Stretching zero-point energy of bromoallene

Consider the 6 bonds of bromoallene (SMILES C=C=CBr), leaving out all other motion: 1 is C–Br (1.914 Å, a = 1.68 Å⁻¹); 2 is C–C (1.305 Å, a = 1.88 Å⁻¹); 3 is C–C (1.310 Å, a = 1.87 Å⁻¹); 4 is C–H (1.092 Å, a = 1.94 Å⁻¹); 5 and 6 are C–H (1.096 Å, a = 1.93 Å⁻¹). With Δrᵢ a bond's extension and aᵢ its Morse parameter, let xᵢ = aᵢΔrᵢ ∈ ℝ, pᵢ = −i∂/∂xᵢ and yᵢ = 1 − exp(−xᵢ). Wilson's kinetic matrix and B3LYP/def2-SVP force constants, rounded and without couplings under 0.4%, give symmetric matrices g and f. In cm⁻¹, H = p·gp + y·fy, with

p·gp = 4.57p₁² + 9.93p₂² + 9.82p₃² + 68.2p₄² + 67.5(p₅² + p₆²) − 4.8(p₁p₂ + p₅p₆) − 3.6p₁p₄ − 9.9p₂p₃ − 5.7p₂p₄ − 5.3(p₃p₅ + p₃p₆),
y·fy = 25500y₁² + 76800(y₂² + y₃²) + 37700y₄² + 37200(y₅² + y₆²) + 7900y₁y₂ − 1500y₁y₃ + 1200y₁y₄ + 4800y₂y₃ + 1400y₂y₄ − 680(y₂y₅ + y₂y₆) − 570y₃y₄ + 2000(y₃y₅ + y₃y₆) + 390y₅y₆.

Bound its lowest eigenvalue E. All claims are about this model, not about experiment.

Bounds, including any figure marked "at least", are rounded outwards (lower ones down, upper ones up); within lower bounds, ε and d·η/2 are rounded up, and the bonds' energies down. The percentages below come from the printed numbers.

Uncoupled, each bond would be a Morse oscillator with energy √(gᵢᵢfᵢᵢ) − gᵢᵢ/4, in all 340.230 + 870.801 + 865.978 + 1586.427 + 2·1567.739 = 6798.914. Since |2gᵢⱼpᵢpⱼ| ≤ ε(gᵢᵢpᵢ² + gⱼⱼpⱼ²) for ε = |gᵢⱼ|/√(gᵢᵢgⱼⱼ), and likewise for f, paying for the cross terms leaves the shares (0.541, 0.031, 0.292, 0.788, 0.861, 0.861) of the gᵢᵢ and (0.873, 0.85, 0.907, 0.96, 0.968, 0.968) of the fᵢᵢ. So E ≥ 233.98 + 141.68 + 446.2 + 1381.2 + 2·1432.11 = 5067.28, and with one quantum in bond 2 the next level is at least 5350.17.

Completing a square with any vector field F(x) gives p·gp ≥ div F − F·g⁻¹F. Take F = N(y − η) for a matrix N with diagonal d, so that div F = Σdᵢ(1 − yᵢ), and put η = f⁻¹d/2. What remains is a quadratic form, and

E ≥ tr N − d·η/2 whenever f − Nᵀg⁻¹N ⪰ 0.

For N = diag(185.9, 417.5, 462.5, 1458.3, 1478.6, 1478.6) that matrix has the pivots 16100, 46600, 38300, 3040, 2860, 2.66, and E ≥ 5481.4 − 44.59. The choice N = √(gf) makes the matrix vanish. Its trace is half the sum of the harmonic frequencies 602.7, 1243.3, 2079.1, 3126.2, 3211.4, 3216.6, which before their rounding is at least 6739.62. It has d = (317.75, 827.84, 827.31, 1601.37, 1582.68, 1582.68) and η = (0.00511, 0.00497, 0.00481, 0.0211, 0.0211, 0.0211), whose unrounded values give d·η/2 ≤ 55.12.

From above, take the product of exp(−bᵢ(1 − mᵢ)xᵢ + bᵢyᵢ), with b = (74.7, 87.94, 88.44, 23.51, 23.48, 23.48) and means ⟨y⟩ = m = (0.00553, 0.00524, 0.00507, 0.0211, 0.0211, 0.0211). Its energy is 3372.35 (kinetic) + 3371.87 (variances) + 55.77 (m·fm). Ritz's method multiplies it by polynomials in y. Each distance below is to the best opposite bound, 6684.50 or 6684.82, relative to the anharmonic correction 55.12.

method | bound | distance | time
N diagonal | ≥ 5436.81 | 2260% | 30 ms
N on bonds that meet (20 entries) | ≥ 6623.8 | 111% | 40 ms
N full (36 entries) | ≥ 6684.50 | 0.58% | 30 ms
degree 0 (1 function) | ≤ 6800.0 | 210% | 40 ms
degree 2 (28 functions) | ≤ 6694.8 | 19% | 40 ms
degree 4 (210 functions) | ≤ 6685.8 | 2.4% | 60 ms
degree 6 (924 functions) | ≤ 6684.91 | 0.74% | 80 ms
degree 8 (3003 functions) | ≤ 6684.82 | 0.58% | 100 ms

Temple's inequality cannot start, since 5350.17 is 1330 below the trial energy. So 6684.50 ≤ E ≤ 6684.82 for bromoallene, and the uncoupled value is too high by at least 110.

Forcing some entries of N to zero, and maximizing its trace again, shows what the 5 kinds of pair with the largest |NᵢⱼNⱼᵢ| are worth; the loss is the fall in the lower bound. Couplings are relative to the geometric mean of the diagonal, and the correlation of the y's is the Ritz state's.

pairs | bonds | in g | in f | correlation | loss
(2,3) | C–C, C–C | −0.501 | 0.031 | −0.289 | 420
(1,2) | C–Br, C–C | −0.356 | 0.089 | −0.224 | 160
(2,4) | C–C, C–H | −0.110 | 0.013 | −0.060 | 74
(3,5) (3,6) | C–C, C–H | −0.103 | 0.019 | −0.061 | 110
(1,3) | C–Br, C–C | 0 | −0.017 | −0.024 | 47

For other masses, recalculate the full N, and the Ritz value at degree 8 with b and m adapted to the new g. A deuteron on bond 4 makes g₄₄ = 36.75 and 6260.09 ≤ E ≤ 6260.42. A deuteron on bond 5 makes g₅₅ = 36.37 and 6267.65 ≤ E ≤ 6267.97. In this model deuterium therefore prefers bond 4 (C–H), by at least 7.2 cm⁻¹.

Gaps and ratios use the printed bounds unless stated. Intermediate decimals and uncertified values are each rounded from full precision. The final lower bound is that of the full N, kept to eight decimals.